Testing second-order perturbation theory for a linear rotor in an axial field

(a) A linear rotor has H = L² + V with V = cos θ + (1/2) cos²θ, in units of its rotational constant. E₀ is its lowest energy with L_z = 1. Let C be the energy through second order in P = V. First order is too high and the second-order term is negative, which suggests E₀ ≥ C. Prove or refute this.
(b) As in (a), with V = cos θ + 3 cos²θ.
(c) As in (a), with V = cos θ + 6 cos²θ.

Bounds are rounded outwards (lower ones down, upper ones up), energy variances are rounded up, and in the proof C is rounded towards E₀. Gaps and percentages come from the rounded numbers as printed.

(a) Writing ψ = f(θ) sin θ e^(iϕ) turns H into −∇² + V on f, where ∇²f = f″ + 3f′ cot θ, with weight sin³θ, and V gains the constant 2. With c = cos θ ∈ [−1, 1] and the constant 2 included, V = c²/2 + c + 2.

Without P = c²/2 + c the state is φ = 1, at energy 2. Averaging over the normalized measure, ⟨cⁿ⁺²⟩/⟨cⁿ⟩ = (n + 1)/(n + 5) and odd moments vanish, so ⟨c²⟩ = 1/5 and ⟨c⁴⟩ = 3/35. Then the first order is ⟨c²/2 + c⟩ = 1/10. The correction gφ solves −∇²g = −c²/2 − c + 1/10, and matching powers gives g = −c²/20 − c/4. The second order is
  ⟨g(P − 1/10)⟩ = ⟨−c⁴/40 − 7c³/40 − 49c²/200 + c/40⟩ = −3/1400 − 49/1000 = −179/3500
so C = 2 + 1/10 − 179/3500 = 7171/3500 < 2.04886.

Let E₁ be the next level in this sector. Without V, level n is n(n + 3). Since
  V − 3/2 = c²/2 + c + 1/2 = (1/2)(c + 1)² ≥ 0
min–max gives E₁ ≥ 4 + 3/2 = 11/2. If E₁ ≥ ρ, then (H − E₀)(H − ρ) ≥ 0, so a state of mean energy η < ρ and variance σ² gives Temple's bounds η − σ²/(ρ − η) ≤ E₀ ≤ η.

For f = 1 − c/4, (H − 2)f = c²/4 − c³/8. Averaging over the normalized measure, ⟨cⁿ⁺²⟩/⟨cⁿ⟩ = (n + 1)/(n + 5) and odd moments vanish, so ⟨c²⟩ = 1/5, ⟨c⁴⟩ = 3/35 and ⟨c⁶⟩ = 1/21. Then
  ‖f‖² = ⟨c²/16 − c/2 + 1⟩ = 1/80 + 1 = 81/80
  (f, (H − 2)f) = ⟨c⁴/32 − 3c³/16 + c²/4⟩ = 3/1120 + 1/20 = 59/1120
  ‖(H − 2)f‖² = ⟨c⁶/64 − c⁵/16 + c⁴/16⟩ = 1/1344 + 3/560 = 41/6720
so η = 2 + (59/1120)/(81/80) = 2327/1134 and σ² = (41/6720)/(81/80) − (59/1134)² < 0.00332. Thus E₀ ≥ 2327/1134 − 0.00332/(11/2 − 2327/1134) > 2.05106. That exceeds C, so the claim is true here.

So 2.05106 ≤ E₀ ≤ 2.05203, a gap of 0.038% of the height above the bottom of the well (2.55). Numerically (uncertified) E₀ ≈ 2.051636. On the same scale the lower bound misses it by 0.023%, and the upper by 0.015%. C ≈ 2.048857 lies below the numerical E₀ by 0.11% of that scale.

(b) With c = cos θ ∈ [−1, 1] and the constant 2 included, V = 3c² + c + 2.

Without P = 3c² + c the state is φ = 1, at energy 2. Averaging over the normalized measure, ⟨cⁿ⁺²⟩/⟨cⁿ⟩ = (n + 1)/(n + 5) and odd moments vanish, so ⟨c²⟩ = 1/5 and ⟨c⁴⟩ = 3/35. Then the first order is ⟨3c² + c⟩ = 3/5. The correction gφ solves −∇²g = −3c² − c + 3/5, and matching powers gives g = −3c²/10 − c/4. The second order is
  ⟨g(P − 3/5)⟩ = ⟨−9c⁴/10 − 21c³/20 − 7c²/100 + 3c/20⟩ = −27/350 − 7/500 = −319/3500
so C = 2 + 3/5 − 319/3500 = 8781/3500 < 2.5089.

Without V, level n is n(n + 3). Since
  V − 15/8 = 3c² + c + 1/8 = 3(c + 1/6)² + 1/24 ≥ 0
min–max gives E₁ ≥ 4 + 15/8 = 47/8.

For f = 1 − c/6 − c²/4, (H − 3)f = −3c⁴/4 − 3c³/4 + 7c²/12 + c/2 − 1/2. Averaging over the normalized measure, ⟨cⁿ⁺²⟩/⟨cⁿ⟩ = (n + 1)/(n + 5) and odd moments vanish, so ⟨c²⟩ = 1/5, ⟨c⁴⟩ = 3/35, ⟨c⁶⟩ = 1/21 and ⟨c⁸⟩ = 1/33. Then
  ‖f‖² = ⟨c⁴/16 + c³/12 − 17c²/36 − c/3 + 1⟩ = 3/560 − 17/180 + 1 = 4591/5040
  (f, (H − 3)f) = ⟨3c⁶/16 + 5c⁵/16 − 37c⁴/48 − 35c³/36 + 5c²/8 + 7c/12 − 1/2⟩ = 1/112 − 37/560 + 1/8 − 1/2 = −121/280
  ‖(H − 3)f‖² = ⟨9c⁸/16 + 9c⁷/8 − 5c⁶/16 − 13c⁵/8 + 49c⁴/144 + 4c³/3 − c²/3 − c/2 + 1/4⟩ = 3/176 − 5/336 + 7/240 − 1/15 + 1/4 = 3967/18480
so η = 3 + (−121/280)/(4591/5040) = 11595/4591 and σ² = (3967/18480)/(4591/5040) − (2178/4591)² < 0.0106. Thus E₀ ≥ 11595/4591 − 0.0106/(47/8 − 11595/4591) > 2.5224. That exceeds C, so the claim is true here.

So 2.5224 ≤ E₀ ≤ 2.5256, a gap of 0.12% of the height above the bottom of the well (2.61). Numerically (uncertified) E₀ ≈ 2.52466. On the same scale the lower bound misses it by 0.087%, and the upper by 0.036%. C ≈ 2.50886 lies below the numerical E₀ by 0.61% of that scale.

(c) With c = cos θ ∈ [−1, 1] and the constant 2 included, V = 6c² + c + 2.

Without P = 6c² + c the state is φ = 1, at energy 2. Averaging over the normalized measure, ⟨cⁿ⁺²⟩/⟨cⁿ⟩ = (n + 1)/(n + 5) and odd moments vanish, so ⟨c²⟩ = 1/5 and ⟨c⁴⟩ = 3/35. Then the first order is ⟨6c² + c⟩ = 6/5. The correction gφ solves −∇²g = −6c² − c + 6/5, and matching powers gives g = −3c²/5 − c/4. The second order is
  ⟨g(P − 6/5)⟩ = ⟨−18c⁴/5 − 21c³/10 + 47c²/100 + 3c/10⟩ = −54/175 + 47/500 = −751/3500
so C = 2 + 6/5 − 751/3500 = 10449/3500 < 2.9855.

Without V, level n is n(n + 3). Since
  V − 47/24 = 6c² + c + 1/24 = 6(c + 1/12)² ≥ 0
min–max gives E₁ ≥ 4 + 47/24 = 143/24 > 29/5.

For f = 1 − c/10 − 2c²/5, (H − 3)f = −12c⁴/5 − c³ + 23c²/10 + 7c/10 − 1/5. Averaging over the normalized measure, ⟨cⁿ⁺²⟩/⟨cⁿ⟩ = (n + 1)/(n + 5) and odd moments vanish, so ⟨c²⟩ = 1/5, ⟨c⁴⟩ = 3/35, ⟨c⁶⟩ = 1/21 and ⟨c⁸⟩ = 1/33. Then
  ‖f‖² = ⟨4c⁴/25 + 2c³/25 − 79c²/100 − c/5 + 1⟩ = 12/875 − 79/500 + 1 = 599/700
  (f, (H − 3)f) = ⟨24c⁶/25 + 16c⁵/25 − 161c⁴/50 − 151c³/100 + 231c²/100 + 18c/25 − 1/5⟩ = 8/175 − 69/250 + 231/500 − 1/5 = 111/3500
  ‖(H − 3)f‖² = ⟨144c⁸/25 + 24c⁷/5 − 251c⁶/25 − 199c⁵/25 + 97c⁴/20 + 181c³/50 − 43c²/100 − 7c/25 + 1/25⟩ = 48/275 − 251/525 + 291/700 − 43/500 + 1/25 = 3821/57750
so η = 3 + (111/3500)/(599/700) = 9096/2995 and σ² = (3821/57750)/(599/700) − (111/2995)² < 0.076. Thus E₀ ≥ 9096/2995 − 0.076/(29/5 − 9096/2995) > 3.0095. That exceeds C, so the claim is true here.

So 3.0095 ≤ E₀ ≤ 3.0371, a gap of 0.90% of the height above the bottom of the well (3.07). Numerically (uncertified) E₀ ≈ 3.02997. On the same scale the lower bound misses it by 0.67%, and the upper by 0.23%. C ≈ 2.98543 lies below the numerical E₀ by 1.5% of that scale.